Moments of a positive wave function for a sextic potential on the line

(a) A particle on the line has H = −d²/dx² + V with V = x⁶/4 − x⁴ − 2x² (ħ²/2m = 1). E₀ is its lowest energy. Enclose E₀ by the method of Handy and Bessis, with no trial state.
(b) As in (a), with V = x⁶/4 − x⁴ − 4x².
(c) As in (a), with V = x⁶/4 − x⁴ − 6x².

Bounds are rounded outwards (lower ones down, upper ones up). Gaps and percentages come from the rounded numbers as printed.

(a) The ground state has no node, so work among even states. By symmetry all formulas are written for x > 0.

The lowest eigenfunction ψ is positive, so μₙ = (x²ⁿ e^(x²/2 − x⁴/8), ψ) are moments of a positive measure; set μ₀ = 1. Moving H onto the test function gives Eμₙ = (H(x²ⁿ e^(x²/2 − x⁴/8)), ψ), which fixes each next moment.

Eμ₀ = −μ₀ − 3μ₁/2 gives μ₁ = (−2E − 2)/3. Now μ₁ ≥ 0, that is E ≤ −1.

Eμ₁ = −2μ₀ − 5μ₁ + μ₂/2 gives μ₂ = (−4E² − 24E − 8)/3. By Cauchy–Schwarz, μ₀μ₂ − μ₁² ≥ 0, that is −4E² − 20E − 7 ≥ 0. Its real zeros are near −4.6213 and −0.379. It is negative for E ≤ −4.63, so E₀ > −4.63.

Eμ₂ = −12μ₁ − 9μ₂ + 5μ₃/2 gives μ₃ = (−8E³ − 120E² − 496E − 192)/15. By Cauchy–Schwarz, μ₁μ₃ − μ₂² ≥ 0, that is −4E⁴ − 44E³ − 123E² − 34E + 4 ≥ 0. Its real zeros are near −6.42, −4.2536, −0.414 and 0.0884. It is negative on [−4.25, −1], so E₀ < −4.25.

So −4.63 ≤ E₀ ≤ −4.25, a gap of 9.2% of the zero-point energy (4.14). Numerically (uncertified) E₀ ≈ −4.394. On the same scale the lower bound misses it by 5.7%, and the upper bounds −1.00 and −4.25 by 82% and 3.5%.

(b) Eμ₀ = −μ₀ − 7μ₁/2 gives μ₁ = (−2E − 2)/7. Now μ₁ ≥ 0, that is E ≤ −1.

Eμ₁ = −2μ₀ − 5μ₁ − 3μ₂/2 gives μ₂ = (4E² + 24E − 8)/21. By Cauchy–Schwarz, μ₀μ₂ − μ₁² ≥ 0, that is 4E² + 36E − 17 ≥ 0. Its real zeros are near −9.450 and 0.450. It is negative on [−9.4, −1], so E₀ < −9.4.

Eμ₂ = −12μ₁ − 9μ₂ + μ₃/2 gives μ₃ = (8E³ + 120E² + 272E − 288)/21. By Cauchy–Schwarz, μ₁μ₃ − μ₂² ≥ 0, that is −4E⁴ − 60E³ − 179E² + 30E + 104 ≥ 0. Its real zeros are near −10.82099, −4.15, −0.774 and 0.748. It is negative for E ≤ −10.821, so E₀ > −10.821.

Eμ₃ = −30μ₂ − 13μ₃ + 5μ₄/2 gives μ₄ = (16E⁴ + 448E³ + 3904E² + 7936E − 7968)/105. By Cauchy–Schwarz, μ₂μ₄ − μ₃² ≥ 0, that is −4E⁶ − 116E⁵ − 1055E⁴ − 2836E³ + 1610E² + 8260E − 5484 ≥ 0. Its real zeros are near −13.1, −10.66319, −4.16, −2.89, 0.736 and 1.11. It is negative on [−10.663, −9.4], so E₀ < −10.663.

So −10.821 ≤ E₀ ≤ −10.663, a gap of 3.0% of the zero-point energy (5.28). Numerically (uncertified) E₀ ≈ −10.7220. On the same scale the lower bound misses it by 1.9%, and the upper bounds −1.000, −9.400 and −10.663 by 184%, 25% and 1.1%.

(c) Eμ₀ = −μ₀ − 11μ₁/2 gives μ₁ = (−2E − 2)/11. Now μ₁ ≥ 0, that is E ≤ −1.

Eμ₁ = −2μ₀ − 5μ₁ − 7μ₂/2 gives μ₂ = (4E² + 24E − 24)/77. By Cauchy–Schwarz, μ₀μ₂ − μ₁² ≥ 0, that is 4E² + 52E − 73 ≥ 0. Its real zeros are near −14.278 and 1.28. It is negative on [−14.2, −1], so E₀ < −14.2.

Eμ₂ = −12μ₁ − 9μ₂ − 3μ₃/2 gives μ₃ = (−8E³ − 120E² − 48E + 768)/231. By Cauchy–Schwarz, μ₁μ₃ − μ₂² ≥ 0, that is 4E⁴ + 76E³ + 75E² − 414E − 780 ≥ 0. Its real zeros are near −17.6400 and 2.50. It is negative on [−17.63, −14.2], so E₀ < −17.63.

Eμ₃ = −30μ₂ − 13μ₃ + μ₄/2 gives μ₄ = (−16E⁴ − 448E³ − 2496E² + 4608E + 15648)/231. By Cauchy–Schwarz, μ₂μ₄ − μ₃² ≥ 0, that is −4E⁶ − 132E⁵ − 1191E⁴ − 1428E³ + 13770E² + 13572E − 26820 ≥ 0. Its real zeros are near −18.37551, −10.4, −5.85, −2.08, 1.07 and 2.68. It is negative for E ≤ −18.376, so E₀ > −18.376.

So −18.376 ≤ E₀ ≤ −17.630, a gap of 12% of the zero-point energy (6.15). Numerically (uncertified) E₀ ≈ −18.3200. On the same scale the lower bound misses it by 0.91%, and the upper bounds −1.000, −14.200 and −17.630 by 282%, 67% and 11%.